Two qubits with Heisenberg exchange, and one mode with anisotropic coupling

With Pauli matrices X, Y, Z and an untruncated oscillator a, in units of a's quantum,
H = 0.25(Z₁ + Z₂) − 0.25(X₁X₂ + Y₁Y₂ + Z₁Z₂) + a†a + [(0.5X₁ + 0.25iY₁)a† + h.c.].
Bound the ground energy E from below, by sums of squares and by constraints on the ground state's moments.

Bounds are rounded outwards (lower ones down, upper ones up). Gaps and percentages come from the printed numbers.

H is real and commutes with Z₁Z₂(−1)^(a†a). A Ritz state with up to 6 quanta gives E ≤ −1.02166499, which is S ≈ 0.272 below the uncoupled level at −0.750. Dropping the square A†A with A = 0.5X₁ + 0.25iY₁ + a leaves −0.3125 + 0.5Z₁ + 0.25Z₂ − 0.25(X₁X₂ + Y₁Y₂ + Z₁Z₂), so E ≥ −1.3125, a gap of 1.1 S.

Any other squares A†A may be dropped too, if what remains acts on the qubits alone. Letting A combine a, a† and qubit operators of the same symmetry gives −1.0539, closing 89% of that gap. Further terms in A, the best pair first, with the runners-up in brackets:
Z₁Z₂a and Z₁Z₂a†: −1.02262, 99.7% closed (in their place, the pair with Z₁a would reach about −1.02262 and that with Y₁Y₂a −1.04295).

Pruned and rounded, such a certificate is H = R + Σ Qᵢⱼvᵢ†vⱼ, with Q positive semidefinite and given by its lower triangle:
v = (X₁, iY₁, iY₁Z₂, Z₁X₂, iZ₁Y₂, a, a†, Z₁Z₂a, Z₁Z₂a†),
Q = [0.419; −0.144, 0.224; 0.134, 0.031, 0.111; 0.076, −0.087, 0.01, 0.084; −0.113, 0.069, −0.026, −0.076, 0.081; 0.289, 0.172, 0.218, −0.034, −0.038, 0.63; 0.121, −0.078, 0.023, 0.034, −0.038, 0.027, 0.043; −0.103, 0.051, 0.07, 0.014, 0.019, −0.031, −0.032, 0.302; 0.092, −0.051, 0.02, 0.014, −0.019, 0.032, 0.031, −0.027, 0.025].
Expanding reproduces H's terms with oscillators, for example:
X₁a: 0.289 + 0.121 + 0.07 + 0.02 = 0.5
iY₁a: −0.172 − 0.078 = −0.25
a†a: 0.63 + 0.043 + 0.302 + 0.025 = 1
X₂a: 0.019 − 0.019 = 0
iY₂a: −0.014 + 0.014 = 0
X₁Z₂a: 0.051 − 0.051 = 0
iY₁Z₂a: 0.103 + 0.092 − 0.218 + 0.023 = 0
Z₁X₂a: −0.034 + 0.034 = 0
iZ₁Y₂a: 0.038 − 0.038 = 0
a²: 0.027 − 0.027 = 0
What remains is R = −0.987 − 0.038Z₁ + 0.036Z₂ − 0.024(X₁X₂ + Y₁Y₂) − 0.044Z₁Z₂, whose lowest eigenvalue gives E ≥ −1.033. This short version closes 96% of the first gap.

Allowing every A that is linear in the oscillator is the same as minimizing ⟨H⟩ over moments of degree 2 with all ⟨A†A⟩ ≥ 0, and gives −1.02166537. An eigenstate also has ⟨[H, O]⟩ = 0.
A ground state has ⟨O†[H, O]⟩ ≥ 0 as well, since O cannot lower its energy. One case limits the fourth moment:
O = a²: ⟨X₁a†²a + 0.5iY₁a†²a + 2a†²a²⟩ ≤ 0.

In the table O runs over the products whose commutator fits the degree, and ⟨Oᵢ†[H, Oⱼ]⟩ is a positive matrix.
constraints | moments | lower bound | gap/S | time
degree 2: squares | 27 | −1.02166537 | 1.4e-6 | 20 ms
and [H, O] | 27 | −1.02166501 | 7.4e-8 | 20 ms
and O†[H, O] | 27 | −1.02166501 | 7.4e-8 | 50 ms
degree 4: squares alone | 65 | −1.02166537 | 1.4e-6 | 30 ms
and O†[H, O] for O = a² | 65 | −1.02166502 | 1.1e-7 | 30 ms
and [H, O] | 65 | −1.02166501* | 7.4e-8 | 40 ms
and O†[H, O] | 65 | −1.02166501 | 7.4e-8 | 80 ms
*Proved, but the solver was too inaccurate to tell whether these constraints give more.
Squares of degree 4 alone gain nothing, as their quartic terms cannot cancel. The solver's residuals are bounded with the ground state's ‖aᵏψ‖ ≤ 0.75ᵏ, which follows from taking those powers for O. Maximizing ⟨H⟩ under the last row's constraints gives E ≤ −1.0216649 with no trial state.

With ⟨H⟩ held below the Ritz bound, the sixth row encloses these moments of the equal mixture of ground states:
moment | first row's optimum (uncertified) | proved
⟨Z₁⟩ | −0.768 | [−0.7680, −0.7679]
⟨Z₂⟩ | −0.981 | [−0.9812, −0.9811]
⟨X₁X₂⟩ | 0.099 | [0.0985, 0.0986]
⟨Y₁Y₂⟩ | 0.024 | [0.0243, 0.0244]
⟨Z₁Z₂⟩ | 0.754 | [0.7539, 0.7540]
⟨X₁a⟩ | −0.355 | [−0.3548, −0.3547]
⟨iY₁a⟩ | 0.289 | [0.2890, 0.2891]
⟨a²⟩ | 0.105 | [0.1051, 0.1052]
⟨a†a⟩ | 0.134 | [0.1340, 0.1341]